4 to 35 fermions held together by softened gravity

N identical fermions move in the three-dimensional continuum at zero total momentum, with H = Σpᵢ²/2m + Σv(rᵢⱼ) over all pairs and v(r) = −erf(0.25r)/r. Units are ħ = m = 1. All have the same spin. Bound the bottom E of the spectrum for N = 4, 5, 10 and 35.

Bounds are rounded outwards (lower ones down, upper ones up), with each boson energy in the summary rounded up. Gaps come from the printed numbers.

Pairs. At zero total momentum H is the sum over pairs of ap² + v with a = 2/N (Hall–Post), so an even pair is above that operator's lowest even level, and an odd pair above its lowest odd one (0 if there is none). Here every pair is odd.
Stars. H is also half the sum, over each choice of a central particle, of the others moving independently around it in ap² + v with a = 1/(N − 1) (Lévy-Leblond). They must fill its levels by Pauli's rule. Let Fₙ be the sum of the lowest n states; labels such as 1p count the levels within a partial wave. A spin state with n particles then contributes [(N − n)Fₙ + nFₙ₋₁]/2.
Upper bounds come from determinants of oscillator orbitals, the lowest being exp(−r²/2s), filled in the order x, y, z, xx, xy, xz, yy, …. With Q quanta, their internal kinetic energy is (Q + (3/2)(N − 1))/2s, and their potential energy is a sum of Talmi integrals Iₖ, the means of v in the densities r²ᵏ exp(−r²/2s). As v is concave in r², any tangent α + λr² lies above it, and that solvable problem bounds E from the same side (envelope theory).

N = 4. At a = 1/2 the even and odd levels are at least −0.1537 and −0.0930. So E ≥ 6 × (−0.0930) ≥ −0.5580. At a = 1/3 the lowest states are at or above −0.1724 (1s) and −0.1158 (1p ×3), so E ≥ 2 F₃ = 2 × (−0.4040) ≥ −0.8080. The determinant has Q = 3 and ⟨H⟩ = 3.75/s + 6I₁. At s = 10.8, I₀, I₁, … ≈ −0.18402, −0.14878, so ⟨H⟩ ≈ 0.34722 − 0.89268 and E ≤ −0.5454. The tangent at r = 6.99 has α ≈ −0.20505 and λ ≈ 0.0013081, so E ≤ 6α + 7.5√(8λ) ≤ −0.4630.

N = 5. At a = 2/5 the even and odd levels are at least −0.1642 and −0.1055. So E ≥ 10 × (−0.1055) ≥ −1.055. At a = 1/4 the lowest states are at or above −0.1845 (1s) and −0.1319 (1p ×3), so E ≥ 2.5 F₄ = 2.5 × (−0.5802) ≥ −1.451. The determinant has Q = 5 and ⟨H⟩ = 5.5/s + (81/8)I₁ − (11/4)I₂ + (21/8)I₃. At s = 9.6, I₀, I₁, … ≈ −0.1902, −0.1556, −0.1323, −0.1160, so ⟨H⟩ ≈ 0.573 − 1.516 and E ≤ −0.943. The tangent at r = 6.86 has α ≈ −0.2079 and λ ≈ 0.001367, so E ≤ 10α + 11√(10λ) ≤ −0.792.

N = 10. At a = 1/5 the even and odd levels are at least −0.1932 and −0.1438. So E ≥ 45 × (−0.1438) ≥ −6.471. At a = 1/9 the lowest states are at or above −0.2132 (1s), −0.1728 (1p ×3), −0.1426 (2s) and −0.1370 (1d ×5), so E ≥ 5 F₉ = 5 × (−1.4222) ≥ −7.111. The determinant has Q = 15 and ⟨H⟩ = 14.25/s + (165/4)I₁ − (45/2)I₂ + (105/4)I₃. At s = 5.6, I₀, I₁, … ≈ −0.21636, −0.18666, −0.16430, −0.14712, so ⟨H⟩ ≈ 2.545 − 7.865 and E ≤ −5.320. The tangent at r = 5.56 has α ≈ −0.23605 and λ ≈ 0.0021047, so E ≤ 45α + 28.5√(20λ) ≤ −4.774.

N = 35. At a = 2/35 the even and odd levels are at least −0.2312 and −0.2000. So E ≥ 595 × (−0.2000) ≥ −119.0. At a = 1/34 the lowest states are at or above −0.2448 (1s), −0.2213 (1p ×3), −0.2005 (2s), −0.1989 (1d ×5), −0.1804 (2p ×3), −0.1778 (1f ×7), −0.1631 (3s), −0.1615 (2d ×5) and −0.1579 (1g ×9), so E ≥ 17.5 F₃₄ = 17.5 × (−6.1233) ≥ −107.2. The determinant has Q = 105 and ⟨H⟩ = 78/s + ⟨V⟩. At s = 2.54, ⟨H⟩ ≈ 30.7 − 118.1 and E ≤ −87.4. The tangent at r = 4.52 has α ≈ −0.2560 and λ ≈ 0.002893, so E ≤ 595α + 156√(70λ) ≤ −82.1.

Summary. The first bound puts every pair in the even level. The gap is between the best lower bound and the upper one, relative to the size of the lower bound.
N | no Pauli rule | parity | stars | upper bound | gap
4 | −0.9222 | −0.5580 | −0.8080 | −0.5454 | 2.3% (parity)
5 | −1.642 | −1.055 | −1.451 | −0.943 | 11% (parity)
10 | −8.694 | −6.471 | −7.111 | −5.320 | 18% (parity)
35 | −137.6 | −119.0 | −107.2 | −87.4 | 18% (stars)
Subtracting the energy of a Gaussian state of as many bosons proves that antisymmetry costs at least −0.5580 + 0.9160 = 0.3580 for N = 4, −1.055 + 1.633 = 0.578 for N = 5, −6.471 + 8.677 = 2.206 for N = 10 and −107.2 + 137.4 = 30.2 for N = 35.